Lower bounds from smaller clusters, for charges (+2, −1, −3, +2) of masses (10, 2, 2, 1)

Four point charges move in continuous three-dimensional space, with H = Σ pᵢ²/2mᵢ + Σᵢ<ⱼ qᵢqⱼ/rᵢⱼ and ħ = 1. Particles 1 to 4 have charges +2, −1, −3, +2 and masses 10, 2, 2, 1. E is the bottom of the spectrum, at zero total momentum. Labels such as 12 name groups of particles. Bound E by splitting H.

Bounds are rounded outwards (lower ones down, upper ones up). Gaps, and percentages of them, come from the printed numbers.

If H is split into pieces, E is at least the sum of their ground energies. An attraction −g/r with kinetic energy νk²/2, where the momentum k is conjugate to the separation, has the ground energy −g²/(2ν). An isolated pair has ν = 1/mᵢ + 1/mⱼ:
attracting pairs | g | ν | energy alone
12 | 2 | 0.6 | −10/3
13 | 6 | 0.6 | −30
24 | 2 | 1.5 | −4/3
34 | 6 | 1.5 | −12

Drop the repulsions (14, 23) and divide each particle's kinetic energy equally among its attractions. Rounded down, the pairs get ν₁₂ = ν₁₃ = 0.3; ν₂₄ = ν₃₄ = 0.75, so E ≥ −½[4/0.3 + 36/0.3 + 4/0.75 + 36/0.75] ≥ −93.34. Better, particle 1 gives all to 13; 2 gives 0.6 to 12 and 0.4 to 24; 3 gives all to 13; 4 gives 0.1 to 24 and 0.9 to 34. Then ν₁₂ = ν₂₄ = 0.3; ν₁₃ = 0.6; ν₃₄ = 0.9, and E ≥ −½[2 × 4/0.3 + 36/0.6 + 36/0.9] ≥ −63.34.

At zero total momentum p₁ can be eliminated, and any combination Σcₙpₙ with cⱼ − cᵢ = 1 (and c₁ = 0) is conjugate to the separation of i and j. A semidefinite program picks
k₁₂ = p₂ + 0.042p₃ + 0.152p₄, ν₁₂ = 0.412
k₁₃ = 0.192p₂ + p₃ + 0.405p₄, ν₁₃ = 0.575
k₂₄ = −0.536p₂ + 0.029p₃ + 0.464p₄, ν₂₄ = 0.519
k₃₄ = 0.119p₂ − 0.139p₃ + 0.861p₄, ν₃₄ = 1.191
To three decimals, Σνk² is 0.599p₂² + 0.599p₃² + 1.098p₄² + 0.2p₂·p₃ + 0.201p₂·p₄ + 0.2p₃·p₄, and twice the kinetic energy is 0.6p₂² + 0.6p₃² + 1.1p₄² + 0.2p₂·p₃ + 0.2p₂·p₄ + 0.2p₃·p₄. Unrounded, the latter minus the former is positive semidefinite. So E ≥ −½[4/0.412 + 36/0.575 + 4/0.519 + 36/1.191] ≥ −55.13.

A triple can also keep part of a repulsion. Each takes a positive part of the kinetic form, which fixes its three ν (rounded here, with their shares of the isolated values; the rest of each is spent in triples that lack that pair). Its energy is at least inf (hφ)/φ for its Hamiltonian h and any φ > 0 (Barta). Here log φ is a polynomial of 255 terms in compactified distances, and Bernstein expansions verify the infimum. With optimized shares:
123: potential −2/r₁₂ − 1.62/r₁₃ + 1.92/r₂₃, with ν₁₂ = 0.2901 (48%), ν₁₃ = 0.1611 (27%), ν₂₃ = 0.2567 (26%). Its pair 13 alone would have −8.145, and the triple is above −8.212.
134: potential −4.38/r₁₃ − 4.92/r₃₄ + 4/r₁₄, with ν₁₃ = 0.4388 (73%), ν₃₄ = 0.9322 (62%), ν₁₄ = 0.5228 (48%). Its pair 13 alone would have −21.86, and the triple is above −22.879.
234: potential −2/r₂₄ − 1.08/r₃₄ + 1.08/r₂₃, with ν₂₄ = 1.1741 (78%), ν₃₄ = 0.5267 (35%), ν₂₃ = 0.2228 (22%). Its pair 24 alone would have −1.703, and the triple is above −1.961.
No attraction goes to 124. So E ≥ −8.212 − 22.879 − 1.961 ≥ −33.06.

From above, 200 correlated Gaussians give E ≤ −32.61, in ball arithmetic. Relative to that energy:
pieces | E ≥ | gap | seconds
pairs, equal shares | −93.34 | 186% | –
pairs, tuned shares | −63.34 | 94% | –
pairs, mixed momenta | −55.13 | 69% | 0.05
triples | −33.06 | 1.4% | 69
Thus −33.06 ≤ E ≤ −32.61, from the row for triples. Triples close 98% of the gap that pairs leave.

The rest is uncertified. The triples' own trial energies add up to −32.93, so up to about 29% of their gap comes from bounding them, and the rest from the splitting. With the repulsions dropped, the best triples would give about −54.1. In the Gaussian state the repulsion is 7.28 (14) and 3.03 (23), or 46% of the pairs' gap of 22.52. Each triple's mean in that state exceeds its bound. The last column is the loss, relative to |E|, of the best splitting without that triple and its copies.
triple | mean | excess, over all copies | loss without it
123 | −8.044 | 0.168 | 8.1%
134 | −22.731 | 0.148 | 37%
234 | −1.839 | 0.122 | 4.3%

The relaxations' optimal ⟨1/r⟩, beside the Gaussian state's:
pairs | coupling | pairs' optimum | triples' optimum | Gaussians
12 | −2 | 4.85 | 1.3 | 1.03
13 | −6 | 10.4 | 9.8 | 9.92
14 | +4 | dropped | 1.9 | 1.82
23 | +3 | dropped | 1.1 | 1.01
24 | −2 | 3.85 | 1.4 | 1.20
34 | −6 | 5.04 | 2.1 | 1.92